Freezing one spin at a time: a lower bound for a 10-site piece of the triangular lattice in the Hubbard model

The sites, with one orbital each, lie on a triangular grid:

 1   2   3   4
       5   6   7
         8   9  10

The 17 nearest-neighbour bonds are 1–2–3–4, 5–6–7, 8–9–10, 2–5, 3–5, 3–6, 4–6, 4–7, 5–8, 6–8, 6–9, 7–9 and 7–10. The Hamiltonian is H = −Σ tᵢⱼhᵢⱼ + U Σ nᵢ↑nᵢ↓, where hᵢⱼ = Σσ (c†ᵢσ cⱼσ + h.c.) hops along a bond. The hopping tᵢⱼ is 1.5 on 7–10 and 9–10, and 1 on the other bonds, with U = 6.

We bound E₀, the lowest energy of this finite lattice model with 10 electrons, from below using only 10×10 matrices.

Bounds are rounded outwards (lower ones down, upper ones up), unless marked “about”. Gaps and percentages come from the printed numbers.

The one-electron levels are −4.074, −2.406, −1, −0.952, 0.197, 1, 1.357, 1.542, 2 and 2.334, so 10 free electrons close a shell below a gap of 0.803. Minimizing the one-body part and the interaction separately gives about −16.47. From above, the best determinant found, which breaks spin symmetry with |n↑ − n↓| up to 0.94, gives −4.801 and a Lanczos vector of spin 0 over 63,504 determinants gives E₀ ≤ −6.051, a correlation energy of 1.250.

Every multiplet has a state with five electrons of each spin. Write H = H↑ + H↓, where H↑ has the up spins' one-body terms and half of the interaction. The down electrons don't move in H↑ (a Falicov–Kimball model), so its minimum is found by freezing them on five sites, raising those by 3, and filling the lowest five levels. H↓ has the same minimum. There are 252 patterns, in 138 symmetry classes, and all were bounded in interval arithmetic in <0.01 s. These are the lowest eight and the highest two. A bond is cut if just one of its ends holds a frozen electron.

frozen on | equivalent patterns | bonds cut | moving electrons there | energy ≥
{3, 5, 6, 7, 9} | 1 | 10 | 0.88 | −4.0202
{2, 3, 6, 7, 9} | 2 | 11 | 0.85 | −4.0200
{3, 4, 5, 7, 9} | 2 | 11 | 0.84 | −3.7969
{1, 3, 6, 7, 9} | 2 | 11 | 0.79 | −3.7830
{3, 5, 6, 7, 10} | 2 | 10 | 0.90 | −3.7706
{2, 5, 6, 7, 10} | 2 | 11 | 0.86 | −3.7635
{2, 3, 6, 7, 10} | 2 | 11 | 0.86 | −3.7576
{2, 3, 6, 7, 8} | 2 | 12 | 0.81 | −3.7408
{1, 2, 3, 4, 8} | 2 | 8 | 1.37 | −2.2839
{1, 2, 7, 9, 10} | 1 | 6 | 1.07 | −2.2584

With {3, 5, 6, 7, 9} frozen, the filled levels are −2.304, −1.344, −0.601, −0.449 and 0.678, and the next is 2.589. Before rounding, the filled levels add up to the table's first energy, so E₀ ≥ 2×(−4.0202) = −8.0404. That closes 81% of the distance from −16.47 to the upper bound and leaves 159% of the correlation energy.

Nothing yet makes the frozen and the moving electrons share one density, as the two spins do at Sᶻ = 0 in any multiplet. Adding Σ wᵢ(nᵢ↑ − nᵢ↓) to H↑ and subtracting it from H↓ leaves H unchanged, and keeps the halves mirror images. A moving electron now pays wᵢ and a frozen one −wᵢ. The table gives mean densities per spin and site for the pattern above, each rounded on its own, and tuned values of w, with w₁ = 0.

equivalent sites | frozen | moving | trial state | w
1 | 0 | 0.98 | 0.51 | 0
2 | 0 | 0.80 | 0.51 | −0.05
3, 5 | 1 | 0.17 | 0.50 | −0.12
4, 8 | 0 | 0.80 | 0.50 | −0.08
6 | 1 | 0.18 | 0.50 | −0.26
7, 9 | 1 | 0.18 | 0.49 | −0.25
10 | 0 | 0.75 | 0.50 | −0.19

lowest patterns now | bonds cut | filled levels' sum ≥ | Σw over the pattern | energy ≥
{2, 3, 4, 8, 10} | 11 | −4.1576 | −0.52 | −3.6376
{2, 4, 7, 8, 9} | 11 | −4.3465 | −0.71 | −3.6365
{2, 3, 6, 7, 8} | 12 | −4.3944 | −0.76 | −3.6344
{2, 4, 5, 6, 10} | 12 | −4.3339 | −0.7 | −3.6339
{1, 4, 5, 6, 10} | 12 | −4.2825 | −0.65 | −3.6325
{3, 4, 5, 8, 10} | 10 | −4.2191 | −0.59 | −3.6291

So E₀ ≥ 2×(−3.6376) = −7.2752, and the gap shrinks by 38%, to 98% of the correlation energy. For other U and electron numbers N the same steps give:

U | N | a lowest pattern at w = 0 | bonds cut | E₀ ≥ | with tuned w | E₀ ≤ (determinant)
−4 | 10 | {1, 2, 4, 8, 10} | 10 | −30.098 | −29.469 | −27.824
0.5 | 10 | {3, 5, 6, 7, 9} | 10 | −15.478 | −15.203 | −15.151
2 | 10 | {3, 5, 6, 7, 9} | 10 | −12.858 | −11.998 | −11.257
4 | 10 | {3, 5, 6, 7, 9} | 10 | −10.098 | −9.164 | −6.943
8 | 10 | {2, 3, 6, 7, 9} | 11 | −6.572 | −6.069 | −3.714
16 | 10 | {1, 3, 5, 7, 9} | 13 | −3.621 | −3.574 | −1.916
6 | 4 | {1, 4} | 4 | −12.570 | −11.375 | −10.265
6 | 6 | {1, 2, 6} | 8 | −13.259 | −12.661 | −10.669
6 | 8 | {1, 3, 5, 7} | 11 | −11.809 | −11.399 | −8.894
6 | 12 | {2, 3, 5, 7, 9, 10} | 9 | 0.624 | 1.792 | 4.357
6 | 14 | {3, 4, 6, 7, 8, 9, 10} | 4 | 13.141 | 13.826 | 15.511
6 | 16 | {3, 4, 5, 6, 7, 8, 9, 10} | 2 | 27.457 | 28.151 | 28.766